The ground-state spin of spins 2 on a tetrahedron inside an eight-membered ring

All 12 sites have spin s = 2. H = Σ J Sᵢ·Sⱼ over 26 bonds:
J = 3 on 1–5, 2–7, 3–9, 4–11
J = 1 on the path 5–6–…–12, 1–2, 1–3, 1–4, 1–6, 1–12, 2–3, 2–4, 2–6, 2–8, 3–4, 3–8, 3–10, 4–10, 4–12, 5–12
Without diagonalizing, which total spin from 0 to 24 has the least energy E(S)? M is the total Sᶻ.

Bounds are rounded outwards (lower ones down, upper ones up). Differences and the percentage come from the printed bounds.

Lieb–Mattis fails on the loop 1–2–3–1, with its 3 antiferromagnetic bonds. A best collinear state turns 3, 4, 5, 7 down and frustrates 10 bonds, for an energy −136 + 2×40 = −56 and |M| = 8. Others tie with it at |M| = 0 and 4.

S(A) sums the spins on the sites A, and a ⊗ b → c gives the sizes of two spins and of their sum. In a coupled state Sᵢ acts as gᵢS(A) (projection theorem), with g = 1 at first. Joining A to B adds the energy K times the product S(A)·S(B), where K = Σ J gᵢgⱼ over the bonds between them:
  Align S(2,11) to 4: g = 1/2.
  Align S(4,7) to 4: g = 1/2.
  Align S(6,12) to 4: g = 1/2.
  Align S(8,10) to 4: g = 1/2.
  S₁ with S₅, 2 ⊗ 2 → 1: product (2 − 6 − 6)/2 = −5, K = 3, energy −15; g scales by 1/2 and 1/2.
  S₃ with S₉, 2 ⊗ 2 → 1: product (2 − 6 − 6)/2 = −5, K = 3, energy −15; g scales by 1/2 and 1/2.
  S(3,9) with S(8,10), 1 ⊗ 4 → 3: product (12 − 2 − 20)/2 = −5, K = 4×1×(1/2)×(1/2) = 1, energy −5; g scales by (2 − 5)/12 = −1/4 and 5/4.
  S(1,5) with S(6,12), 1 ⊗ 4 → 3: product (12 − 2 − 20)/2 = −5, K = 4×1×(1/2)×(1/2) = 1, energy −5; g scales by (2 − 5)/12 = −1/4 and 5/4.
  S(2,11) with S(4,7), 4 ⊗ 4 → 2: product (6 − 20 − 20)/2 = −17, K = 1×(1/2)×(1/2) + 2×3×(1/2)×(1/2) = 1.75, energy −29.75; g scales by 1/2 and 1/2.
  S(1,5,6,12) with S(3,8,9,10), 3 ⊗ 3 → 6: product (42 − 12 − 12)/2 = 9, K = 1×(−1/8)×(−1/8) = 1/64, energy 9/64; g scales by 1/2 and 1/2.
  S(1,3,5,6,8,9,10,12) with S(2,4,7,11), 6 ⊗ 2 → 4: product (20 − 42 − 6)/2 = −14, K = 4×1×(−1/16)×(1/4) + 8×1×(1/4)×(5/16) = 0.5625, energy −7.875.
So min E ≤ −2×15 − 2×5 − 29.75 + 9/64 − 7.875 = −4959/64, with S = 4. A matrix-product state certifies E(4) ≤ −84.977. Any sector with a lower bound above that is out.

Split H − 4M into solvable pieces and their symmetry images, whose minima add up to a lower bound. M′ is a piece's own M:
  S₁·S₅ is least at 2 ⊗ 2 → 0: −6; likewise S₂·S₇, S₃·S₉ and S₄·S₁₁
  0.5 S(1,5,6)² − 2M′ is least at spin 1: 0.5×2 − 2×1 = −1 [8 images]
  0.5 S(1,2,3,4)² is least at spin 0: 0.5×0 = 0
Bonds in several pieces get their full J: 3×1 = 3 on 1–5 (and bonds equivalent by symmetry). The pieces' fields total 2×2 = 4 on every site. Subtract the squares' s(s+1) terms, 84. The sum is −4×6 − 8×1 − 84 = −116, so at M = S, E(S) ≥ −116 + 4S. That reaches −84.977 at S ≈ 7.76, and excludes S ≥ 8.

A moment bound minimizes ⟨H⟩ requiring only ⟨O†O⟩ ≥ 0 for spin polynomials O of a given degree (at degree 3, scalars and vectors on connected sites), and that S² acts as S(S+1) in the moments used. Optimality adds two facts about a sector's lowest state: ⟨[H, Sᵢ·Sⱼ×Sₖ]⟩ = 0, and ⟨[O, [H, O]]⟩ ≥ 0 for O = Σ c Sᵢ·Sⱼ. Certified bounds on E(S) (costs are for S = 4), with a dash where one wasn't run:
S | multiplets | degree 1 (13 moments, <0.1 s) ≥ | degree 2 (330, 0.2 s) ≥ | + optimality (330, 0.4 s) ≥ | + degree 3 (2624, 9 s) ≥ | trial ≤
0 | 383,251 | −94.336 | −84.394 | – | – | –
1 | 1,106,886 | −97.237 | −85.407 | −84.928 | – | –
2 | 1,709,566 | −98.643 | −86.558 | −86.060 | −84.634 | –
3 | 2,134,286 | −99.265 | −87.359 | −86.857 | −85.542 | −84.186
4 | 2,353,626 | −99.051 | −87.395 | −86.922 | −85.743 | −84.977
5 | 2,371,666 | −97.977 | −86.506 | −86.094 | −85.062 | −83.842
6 | 2,219,426 | −96.055 | −84.639 | – | – | –
7 | 1,945,581 | −93.313 | −81.791 | – | – | –
The spins not listed are already excluded.

Degree 1 removes none; degree 2 removes S = 0, 6 and 7; optimality removes S = 1; degree 3 removes S = 2. E(4) is enclosed to 0.766 (0.90% of 84.977). The bounds don't decide among S = 3, 4 and 5. The trial energy for S = 3 is 0.791 above that for 4, and E(3) is enclosed to 1.356.

Uncertified mean ⟨Sᶻᵢ⟩ at M = S = 4 in the last relaxation (trial state in brackets): −0.08 (−0.09) on {1,2,3,4}, −0.66 (−0.64) on {5,7,9,11}, 1.74 (1.73) on {6,8,10,12}.